BH⁵⁺ at a bond length of 2, 5gσ state: a lower bound for an excited state, by cutting at its nodes

An electron moves around two fixed nuclei on the z axis: A, of charge 5, at z = −1, and B, of charge 1, at z = 1. The boron nucleus is A, not B. The electron's distances are a from A and b from B. In atomic units, without the constant Coulomb energy between A and B,
  H = −∇²/2 + V, with V = −5/a − 1/b.
Use the prolate spheroidal coordinates λ = (a + b)/2 and μ = (a − b)/2, and let p = λ² − μ², so that λ ≥ 1, −1 ≤ μ ≤ 1 and V = 4μ/p − 6λ/p. The eigenfunctions with angular momentum 0 about the axis can be taken to be a function of λ times a function of μ. E is the energy of the one with no nodes in λ and four nodes in μ, named here by its united-atom limit. Numerically, E ≈ −0.738533 (computed). The task is to prove E ≥ −0.739 without a basis set.

On functions of λ and μ, 2p(H + 0.739) acts as the sum of
  L = −(λ² − 1)∂²/∂λ² − 2λ∂/∂λ + 1.478λ² − 12λ and
  M = −(1 − μ²)∂²/∂μ² + 2μ∂/∂μ + 8μ − 1.478μ².
Let F be L's eigenvalue with no nodes, and G be M's with four nodes. If −0.739 is replaced by a higher energy, F + G falls, because p > 0, and it vanishes at E. So the claim is that F + G ≥ 0. Numerically F ≈ −19.6507 and G ≈ 19.6637, so the two lower bounds can afford to lose 0.0130 between them.

To bound an eigenvalue with n nodes, cut the range at any n points. Vanishing there is n conditions, so by the min–max principle the eigenvalue is at least the lowest of the pieces' own lowest eigenvalues, for functions that vanish at the cuts. Nothing is lost if the cuts are at the true nodes. By Barta's inequality, a piece's lowest eigenvalue is at least the infimum of w = Lφ/φ, or Mφ/φ, for any smooth φ that is positive inside it. Take φ to be exp(−S) times a factor that vanishes at the cuts, with separate coefficients in S on each piece. Each round works on one variable, and first tries moving its cuts, if any are free to move. If there are none, or that wins back too little of the loss, it adds a term instead. The terms to try are drawn at random from a short list, with some constants sized from the computed mean of λ. They are judged by the total over the pieces, since moving the cuts can share out a gain. Optimized values are only computed. The losses come from the printed numbers, as does the final percentage, which is rounded up.

λ needs no cut.
On λ ≥ 1, with φ = exp(−αλ),
  w = −α²(λ² − 1) + (2α − 12)λ + 1.478λ².
The best choice is α ≈ 0.261, for which inf w ≈ −23.3.

First cut μ at the nodes of the united atom's spherical harmonic, μ = −0.86, −0.34, 0.34 and 0.86.
On −1 ≤ μ ≤ −0.86, with φ = (−0.86 − μ) exp(−αμ),
  w = −α²(1 − μ²) + (8 − 2α)μ − 1.478μ² − 2α(1 − μ²)/(−0.86 − μ) − 2μ/(−0.86 − μ).
The best choice is α ≈ 2.95, for which inf w ≈ 10.5.
On −0.86 ≤ μ ≤ −0.34, with φ = (0.86 + μ)(−0.34 − μ) exp(−αμ),
  w = −α²(1 − μ²) + (8 − 2α)μ − 1.478μ² − (−2 + 2.4μ + 6μ²)/((0.86 + μ)(−0.34 − μ)) + 2α(1 − μ²)(−1.2 − 2μ)/((0.86 + μ)(−0.34 − μ)).
The best choice is α ≈ 1.84, for which inf w ≈ 13.6.
On −0.34 ≤ μ ≤ 0.34, with φ = (0.34 + μ)(0.34 − μ) exp(−αμ),
  w = −α²(1 − μ²) + (8 − 2α)μ − 1.478μ² − (6μ² − 2)/((0.34 + μ)(0.34 − μ)) − 4αμ(1 − μ²)/((0.34 + μ)(0.34 − μ)).
The best choice is α ≈ 0.170, for which inf w ≈ 17.3.
On 0.34 ≤ μ ≤ 0.86, with φ = (0.86 − μ)(μ − 0.34) exp(−αμ),
  w = −α²(1 − μ²) + (8 − 2α)μ − 1.478μ² − (−2 − 2.4μ + 6μ²)/((0.86 − μ)(μ − 0.34)) + 2α(1 − μ²)(1.2 − 2μ)/((0.86 − μ)(μ − 0.34)).
The best choice is α ≈ −1.49, for which inf w ≈ 23.5.
On 0.86 ≤ μ ≤ 1, with φ = (μ − 0.86) exp(−αμ),
  w = −α²(1 − μ²) + (8 − 2α)μ − 1.478μ² + 2α(1 − μ²)/(μ − 0.86) + 2μ/(μ − 0.86).
The best choice is α ≈ −2.71, for which inf w ≈ 25.9.

Round 1. The bounds lose 3.6 on F and 9.2 on G, so work on G. The lowest piece is −1 ≤ μ ≤ −0.86. A piece's level rises as it shrinks, so adjust the cuts numerically, towards equal bounds. Rounded, the new cuts are at μ = −0.9, −0.49, 0.132 and 0.783, and inf w on the pieces is 18.58, 18.50, 18.47, 18.49 and 18.52.

Round 2. The bounds lose 3.6 on F and 1.2 on G, so work on F. The best S is about 0.26λ, for which w is −10.9, −14.7, −20.2, −21.5 and 31.5 at λ = 1.1, 1.6, 2.6, 5.2 and 10.3. Try another term in S:
  term | inf w
  λ³ | not tried, as it would send w to −∞ for large λ
  1/(5 + λ) | −20.488
  ln(λ) | −19.717
  1/λ | −20.962
Keep ln(λ), so that S = αλ + β ln(λ).

Round 3. The bounds lose 0.066 on F and 1.2 on G, so work on G. An attempt to move the cuts gains little. The piece whose bound is furthest below its own computed level is −0.49 ≤ μ ≤ 0.132, where the best S is about 0.5μ, for which w is 80.9, 21.7, 18.5, 22.0 and 47.2 at μ = −0.46, −0.32, −0.18, −0.04 and 0.08. Try another term in S:
  term | inf w on each piece
  ln(1 + μ²) | 18.71, 19.14, 20.99, 19.59, 18.64
  μ² | 18.84, 19.21, 21.31, 19.44, 18.75
  ln(2 − μ) | 18.84, 19.27, 20.92, 19.20, 18.73
  ln(2 + μ) | 18.83, 19.08, 21.51, 19.59, 18.75
Keep ln(2 + μ), which has the highest total, so that S = αμ + β ln(2 + μ).

Round 4. The bounds lose 0.066 on F and 0.91 on G, so work on G. The lowest piece is 0.783 ≤ μ ≤ 1. A piece's level rises as it shrinks, so adjust the cuts numerically, towards equal bounds. Rounded, the new cuts are at μ = −0.9024, −0.5001, 0.1493 and 0.7947, and inf w on the pieces is 19.534, 19.524, 19.529, 19.524 and 19.528.

Round 5. The bounds lose 0.066 on F and 0.14 on G, so work on G. An attempt to move the cuts gains little. The piece whose bound is furthest below its own computed level is −0.9024 ≤ μ ≤ −0.5001, where the best S is about 4.197μ − 2 ln(2 + μ), for which w is 19.90, 19.74, 19.53, 20.15 and 29.52 at μ = −0.88, −0.79, −0.7, −0.61 and −0.53. Try another term in S:
  term | inf w on each piece
  μ³ | 19.560, 19.694, 19.529, 19.699, 19.542
  μ⁶ | 19.561, 19.761, 19.597, 19.662, 19.541
  1/(2 − μ) | 19.561, 19.787, 19.529, 19.686, 19.541
  ln(2 − μ) | 19.561, 19.784, 19.529, 19.691, 19.541
  1/(2 + μ) | 19.560, 19.762, 19.534, 19.714, 19.542
Keep μ⁶, which has the highest total, so that S = αμ + β ln(2 + μ) + γμ⁶.

Round 6. The bounds lose 0.066 on F and 0.12 on G, so work on G. The lowest piece is 0.7947 ≤ μ ≤ 1. A piece's level rises as it shrinks, so adjust the cuts numerically, towards equal bounds. Rounded, the new cuts are at μ = −0.9026, −0.4991, 0.1501 and 0.7959, and inf w on the pieces is 19.621, 19.620, 19.627, 19.618 and 19.625.

Round 7. The bounds lose 0.066 on F and 0.046 on G, so work on F. The best S is about 1.20927λ − 3.816 ln(λ), for which w is −16.793, −19.010, −19.686, −19.701 and −19.677 at λ = 1.1, 1.6, 2.6, 5.2 and 10.3. Try another term in S:
  term | inf w
  1/(1 + λ) | −19.699
  λ² | not tried, as it would send w to −∞ for large λ
  ln(1 + λ) | −19.689
  1/λ | −19.683
Keep 1/λ, so that S = αλ + β ln(λ) + γ/λ.

Round 8. The bounds lose 0.032 on F and 0.046 on G, so work on G. An attempt to move the cuts gains little. The piece whose bound is furthest below its own computed level is −0.4991 ≤ μ ≤ 0.1501, where the best S is about 5.53034μ − 9.26 ln(2 + μ) + 1.15μ⁶, for which w is 20.159, 19.636, 19.644, 19.689 and 23.114 at μ = −0.47, −0.32, −0.17, −0.03 and 0.1. Try another term in S:
  term | inf w on each piece
  1/(2 + μ) | 19.623, 19.633, 19.664, 19.680, 19.627
  ln(1 + μ²) | 19.623, 19.657, 19.661, 19.667, 19.627
  μ² | 19.623, 19.657, 19.668, 19.676, 19.627
  ln(2 − μ) | 19.623, 19.657, 19.672, 19.673, 19.627
Keep ln(2 − μ), which has the highest total, so that S = αμ + β ln(2 + μ) + γμ⁶ + δ ln(2 − μ).

Round 9. The bounds lose 0.032 on F and 0.041 on G, so work on G. The lowest piece is −1 ≤ μ ≤ −0.9026. A piece's level rises as it shrinks, so adjust the cuts numerically, towards equal bounds. Rounded, the new cuts are at μ = −0.9027, −0.49928, 0.15019 and 0.79626, and inf w on the pieces is 19.6530, 19.6523, 19.6520, 19.6524 and 19.6525.

Round 10. The bounds lose 0.032 on F and 0.012 on G, so work on F. The best S is about 1.18454λ − 3.605 ln(λ) + 0.5/λ, for which w is −17.460, −19.375, −19.683, −19.682 and −18.404 at λ = 1.1, 1.6, 2.6, 5.2 and 10.3. Try another term in S:
  term | inf w
  ln(1 + λ) | −19.6640
  λ³ | not tried, as it would send w to −∞ for large λ
  1/(5 + λ) | −19.6575
  λ² | not tried, as it would send w to −∞ for large λ
Keep 1/(5 + λ), so that S = αλ + β ln(λ) + γ/λ + δ/(5 + λ).

Round 11. The bounds lose 0.0068 on F and 0.012 on G, so work on G. An attempt to move the cuts gains little. The piece whose bound is furthest below its own computed level is −0.49928 ≤ μ ≤ 0.15019, where the best S is about 3.42137μ − 7.578 ln(2 + μ) + 1.54μ⁶ − 2.6 ln(2 − μ), for which w is 19.693, 19.657, 19.680, 19.652 and 21.064 at μ = −0.47, −0.32, −0.17, −0.03 and 0.1. Try another term in S:
  term | inf w on each piece
  1/(2 + μ) | 19.6530, 19.6543, 19.6821, 19.6652, 19.6525
  μ⁴ | 19.6530, 19.6546, 19.6828, 19.6643, 19.6525
  ln(1 + μ²) | set aside, as the coefficients grow too large
  μ³ | set aside, as the coefficients grow too large
  1/(2 − μ) | 19.6530, 19.6550, 19.6845, 19.6533, 19.6525
Keep μ⁴, which has the highest total of the rest, so that S = αμ + β ln(2 + μ) + γμ⁶ + δ ln(2 − μ) + ημ⁴.

Round 12. The bounds lose 0.0068 on F and 0.011 on G, so work on G. The lowest piece is 0.79626 ≤ μ ≤ 1. A piece's level rises as it shrinks, so adjust the cuts numerically, towards equal bounds. Rounded, the new cuts are at μ = −0.90273, −0.49942, 0.15034 and 0.7964, and inf w on the pieces is 19.6621, 19.6619, 19.6625, 19.6618 and 19.6624.

The bounds are now about −19.6575 and 19.6618, whose sum is safely positive. So it is enough to prove F ≥ −19.66 and G ≥ 19.66. On each piece, try subsets of the terms, and keep the fewest that leave room for rounding. Round their coefficients one at a time, optimizing the rest again. With these rounded coefficients, each piece's inequality is one for a polynomial on an interval, and is proved by Bernstein subdivision:
  λ ≥ 1: φ = exp(−S) with S = 1.11λ − 1.02 ln(λ) + 2.55/λ + 36/(5 + λ) gives w ≥ −19.66
  −1 ≤ μ ≤ −0.90273: φ = (−0.90273 − μ) exp(−S) with S = −40.677 ln(2 + μ) − 89.3 ln(2 − μ) − 3.8μ⁴ gives w ≥ 19.66
  −0.90273 ≤ μ ≤ −0.49942: φ = (0.90273 + μ)(−0.49942 − μ) exp(−S) with S = −30.399μ + 18.48 ln(2 + μ) + 0.163μ⁶ − 54 ln(2 − μ) + 0.7μ⁴ gives w ≥ 19.66
  −0.49942 ≤ μ ≤ 0.15034: φ = (0.49942 + μ)(0.15034 − μ) exp(−S) with S = −1.2139μ − 3.28 ln(2 + μ) + 0.74μ⁶ − 7.6 ln(2 − μ) + 0.7μ⁴ gives w ≥ 19.66
  0.15034 ≤ μ ≤ 0.7964: φ = (0.7964 − μ)(μ − 0.15034) exp(−S) with S = 17.7443μ − 28.68 ln(2 + μ) + 0.028μ⁶ + 11.3 ln(2 − μ) + 0.6μ⁴ gives w ≥ 19.66
  0.7964 ≤ μ ≤ 1: φ = (μ − 0.7964) exp(−S) with S = −23.964 ln(2 + μ) − 9.81 ln(2 − μ) − 0.87μ⁴ gives w ≥ 19.66
Hence F + G ≥ 0, and E ≥ −0.739, which is within 0.064% of the computed E.